Charge transfer with three strictly correlated electrons on 7 sites of a square lattice

A finite lattice model has three electrons, at most one per site. The sites are A (0,0), B (1,0), C (1,1), D (2,1), E (0,2), F (1,2), G (2,2):

  A B
    C D
  E F G

The softened Coulomb pair energy 300/√(r² + 9) is rounded to w = 95, 90, 83, 80, 73 at squared distances r² = 1, 2, 4, 5, 8. For 0 ≤ x ≤ 0.7 the mean occupations are ρ = A 0.1 + x, B 0.4, C 1 − x, D 0.4, E 0.3, F 0.7 − x, G 0.1 + x. A plan is a mixture of configurations (lists of occupied sites) with these means, and V(x) is the least mean repulsion of any plan.

The pair energies are
   B  C  D  E  F  G
A 95 90 80 83 80 73
B    95 90 80 83 80
C       95 90 95 90
D          80 90 95
E             95 83
F                95

Lower bounds. For a potential u on the sites, let c be the least of repulsion minus summed u over the 35 configurations. Averaging over a plan gives V(x) ≥ c + Σ u_i ρ_i(x), a line of slope u_A + u_G − u_C − u_F. Each u below is optimal at the stated x, and a configuration that attains c is in brackets.
1. At x = 0, u = (0, 8, 30, 15, 10, 25, 13) has c = 265 − 55 = 210 (ACF) and Σuρ = 61 − 42x, so V ≥ 271 − 42x.
2. At x = 0.7, u = (5, 12, 17, 12, 0, 7, 5) has c = 248 − 22 = 226 (ABG) and Σuρ = 32.5 − 14x, so V ≥ 258.5 − 14x.
3. Lines 1 and 2 cross at x ≈ 0.45, where u = (0, 12, 27, 16, 5, 17, 9) has c = 253 − 36 = 217 (ACG) and Σuρ = 52.5 − 35x, so V ≥ 269.5 − 35x.
4. Lines 1 and 3 cross at x ≈ 0.21, where u = (0, 12, 30, 19, 8, 23, 15) has c = 253 − 45 = 208 (ACG) and Σuρ = 62.4 − 38x, so V ≥ 270.4 − 38x.
5. Lines 2 and 3 cross at x ≈ 0.52, where u = (5, 17, 22, 17, 0, 12, 10) has c = 248 − 32 = 216 (ABG) and Σuρ = 45.5 − 19x, so V ≥ 261.5 − 19x.
6. Lines 1 and 4 cross at x = 0.15, where u = (0, 10, 30, 17, 10, 25, 15) has c = 253 − 45 = 208 (ACG) and Σuρ = 62.8 − 40x, so V ≥ 270.8 − 40x.

Upper bounds. At both ends, and wherever the highest line changes, a plan attains it:
x = 0: 0.4 BCF + 0.2 CDE + 0.2 CDF + 0.1 ACF + 0.1 CEG costs 0.4·273 + 0.2·265 + 0.2·280 + 0.1·265 + 0.1·263 = 271.
Lines 1 and 6, x = 0.2/2 = 0.1: 0.4 BCF + 0.2 CDE + 0.1 ACG + 0.1 ADF + 0.1 CDF + 0.1 CEG costs 0.4·273 + 0.2·265 + 0.1·253 + 0.1·250 + 0.1·280 + 0.1·263 = 266.8.
Lines 6 and 4, x = 0.4/2 = 0.2: 0.3 BCF + 0.3 CDE + 0.2 ACG + 0.1 ADF + 0.1 BFG costs 0.3·273 + 0.3·265 + 0.2·253 + 0.1·250 + 0.1·258 = 262.8.
Lines 4 and 3, x = 0.9/3 = 0.3: 0.2 ACG + 0.2 ADF + 0.2 BCF + 0.2 CDE + 0.1 BCG + 0.1 BEG costs 0.2·253 + 0.2·250 + 0.2·273 + 0.2·265 + 0.1·265 + 0.1·243 = 259.
Lines 3 and 5, x = 8/16 = 0.5: 0.4 ACG + 0.2 ADF + 0.2 BDE + 0.1 BCG + 0.1 BEG costs 0.4·253 + 0.2·250 + 0.2·250 + 0.1·265 + 0.1·243 = 252.
Lines 5 and 2, x = 3/5 = 0.6: 0.4 ACG + 0.2 BDE + 0.1 ABG + 0.1 ADF + 0.1 ADG + 0.1 BEG costs 0.4·253 + 0.2·250 + 0.1·248 + 0.1·250 + 0.1·248 + 0.1·243 = 250.1.
x = 0.7: 0.3 ACG + 0.2 ABG + 0.2 ADG + 0.1 ADE + 0.1 BDE + 0.1 BEG costs 0.3·253 + 0.2·248 + 0.2·248 + 0.1·243 + 0.1·250 + 0.1·243 = 248.7.
Mixing neighbouring plans attains it in between, so V is exact throughout. Its greatest sag below its end-to-end chord is 3.07, and relative to that the largest gap was 53% with 2 lines, 12% with 3 or 4 and 3.3% with 5.

At a kink two potentials are optimal, so their difference stops a combination of counts n from fluctuating:
x | slope | in every optimal plan
0.1 | −42 → −40 | n(BDG) = 1
0.2 | −40 → −38 | n(BD) − n(EF) = 0
0.3 | −38 → −35 | n(AB) − n(FG) = 0
0.5 | −35 → −19 | 5n(AB) + 3n(DG) = 8
0.6 | −19 → −14 | n(AE) = 1
For any bias b between −35 and −19, V(x) − bx is least at x = 0.5.